Testing the largest local energy for a well between two plateaus

(a) A particle on the line has H = −d²/dx² + V with V = −2 tanh⁴x + 8 tanh²x + tanh x (ħ²/2m = 1). E₀ is its lowest energy. Put t = tanh x ∈ (−1, 1), so that t′ = 1 − t² and V = −2t⁴ + 8t² + t, which tends to 5 on the left and 7 on the right. Let φ > 0 have −φ′/φ = W, where W = 2t + 4. Prove or refute the claim E₀ ≤ sup Hφ/φ.
(b) A particle on the line has H = −d²/dx² + V with V = −2 tanh⁴x + 12 tanh²x + tanh x (ħ²/2m = 1). Put t = tanh x ∈ (−1, 1), so that t′ = 1 − t² and V = −2t⁴ + 12t² + t, which tends to 9 on the left and 11 on the right. Let φ > 0 have −φ′/φ = W, where W = 1 − 4t. The rest is as in (a).
(c) A particle on the line has H = −d²/dx² + V with V = −2 tanh⁴x + 20 tanh²x + tanh x (ħ²/2m = 1). Put t = tanh x ∈ (−1, 1), so that t′ = 1 − t² and V = −2t⁴ + 20t² + t, which tends to 17 on the left and 19 on the right. Let φ > 0 have −φ′/φ = W, where W = 4. The rest is as in (a).

Bounds are rounded outwards (lower ones down, upper ones up). Gaps and percentages come from the rounded numbers as printed.

(a) The local energy is U = Hφ/φ = V + W′ − W². Here
  W′ = 2 − 2t² and W² = 4t² + 16t + 16
  U = −2t⁴ + 2t² − 15t − 14
  1 − U = 2t⁴ − 2t² + 15t + 15 = (t + 1)[(t + 1)[2(t − 1)² + 2] + 11] ≥ 0
so sup U ≤ 1. That would bound E₀ if φ were a trial state, but it is not normalizable.

The other half of Barta's inequality, E₀ ≥ inf U, holds for any other W too, and needs no decay. With W = at, U = −2t⁴ + (−a² − a + 8)t² + t + a, and inf U is largest near a = 1.81. For W = 5t/3,
  W′ = 5/3 − 5t²/3 and W² = 25t²/9
  U = −2t⁴ + 32t²/9 + t + 5/3
  U − 3/2 = −2t⁴ + 32t²/9 + t + 1/6 = (3/2)(t + 1/3)² + 2t²(t + 1)(1 − t) + t²/18 ≥ 0
so E₀ ≥ 3/2 = 1.5. That exceeds 1, so the claim is false.

Upper bound. Take ψ = χ = e^(−x/4) sech²x, so that ψ′/χ = −2t − 1/4. Averaging over the normalized χ², (n + 4)⟨tⁿ⁺¹⟩ = n⟨tⁿ⁻¹⟩ − (1/2)⟨tⁿ⟩, so ⟨t⟩ = −1/8, ⟨t²⟩ = 17/80 and ⟨t⁴⟩ = 61/640. Then
  kinetic = ⟨4t² + t + 1/16⟩ = 17/20 − 1/8 + 1/16 = 63/80
  potential = ⟨−2t⁴ + 8t² + t⟩ = −61/320 + 17/10 − 1/8 = 443/320
and E₀ ≤ 63/80 + 443/320 = 139/64 < 2.172.

So 1.500 ≤ E₀ ≤ 2.172, a gap of 31% of the zero-point energy (2.20). Numerically (uncertified) E₀ ≈ 2.1685. On the same scale the lower bound misses it by 30%, and the upper by 0.16%.

(b) Here
  W′ = 4t² − 4 and W² = 16t² − 8t + 1
  U = −2t⁴ + 9t − 5
  2 − U = 2t⁴ − 9t + 7 = (1 − t)[(1 − t)[2(t + 1)² + 4] + 1] ≥ 0
so sup U ≤ 2. That would bound E₀ if φ were a trial state, but it is not normalizable.

With W = at, U = −2t⁴ + (−a² − a + 12)t² + t + a, and inf U is largest near a = 2.56. For W = 5t/2,
  W′ = 5/2 − 5t²/2 and W² = 25t²/4
  U = −2t⁴ + 13t²/4 + t + 5/2
  U − 9/4 = −2t⁴ + 13t²/4 + t + 1/4 = (t + 1/2)² + 2t²(t + 1)(1 − t) + t²/4 ≥ 0
so E₀ ≥ 9/4 = 2.25. That exceeds 2, so the claim is false.

Upper bound. Take ψ = χ = sech³x, so that ψ′/χ = −3t. Averaging over the normalized χ², (n + 6)⟨tⁿ⁺¹⟩ = n⟨tⁿ⁻¹⟩, so ⟨t⟩ = 0, ⟨t²⟩ = 1/7 and ⟨t⁴⟩ = 1/21. Then
  kinetic = ⟨9t²⟩ = 9/7
  potential = ⟨−2t⁴ + 12t² + t⟩ = −2/21 + 12/7 = 34/21
and E₀ ≤ 9/7 + 34/21 = 61/21 < 2.905.

So 2.250 ≤ E₀ ≤ 2.905, a gap of 23% of the zero-point energy (2.89). Numerically (uncertified) E₀ ≈ 2.8683. On the same scale the lower bound misses it by 21%, and the upper by 1.3%.

(c) Here
  W′ = 0 and W² = 16
  U = −2t⁴ + 20t² + t − 16
  3 − U = 2t⁴ − 20t² − t + 19 = (1 − t)[(t + 1)[2(t + 1)(1 − t) + 16] + 1] ≥ 0
so sup U ≤ 3. That would bound E₀ if φ were a trial state, but it is not normalizable.

With W = at, U = −2t⁴ + (−a² − a + 20)t² + t + a, and inf U is largest near a = 3.66. For W = 7t/2,
  W′ = 7/2 − 7t²/2 and W² = 49t²/4
  U = −2t⁴ + 17t²/4 + t + 7/2
  U − 27/8 = −2t⁴ + 17t²/4 + t + 1/8 = 2(t + 1/4)² + 2t²(t + 1)(1 − t) + t²/4 ≥ 0
so E₀ ≥ 27/8 > 3.37. That exceeds 3, so the claim is false.

Upper bound. Take ψ = χ = sech⁴x, so that ψ′/χ = −4t. Averaging over the normalized χ², (n + 8)⟨tⁿ⁺¹⟩ = n⟨tⁿ⁻¹⟩, so ⟨t⟩ = 0, ⟨t²⟩ = 1/9 and ⟨t⁴⟩ = 1/33. Then
  kinetic = ⟨16t²⟩ = 16/9
  potential = ⟨−2t⁴ + 20t² + t⟩ = −2/33 + 20/9 = 214/99
and E₀ ≤ 16/9 + 214/99 = 130/33 < 3.94.

So 3.37 ≤ E₀ ≤ 3.94, a gap of 15% of the zero-point energy (3.93). Numerically (uncertified) E₀ ≈ 3.921. On the same scale the lower bound misses it by 14%, and the upper by 0.48%.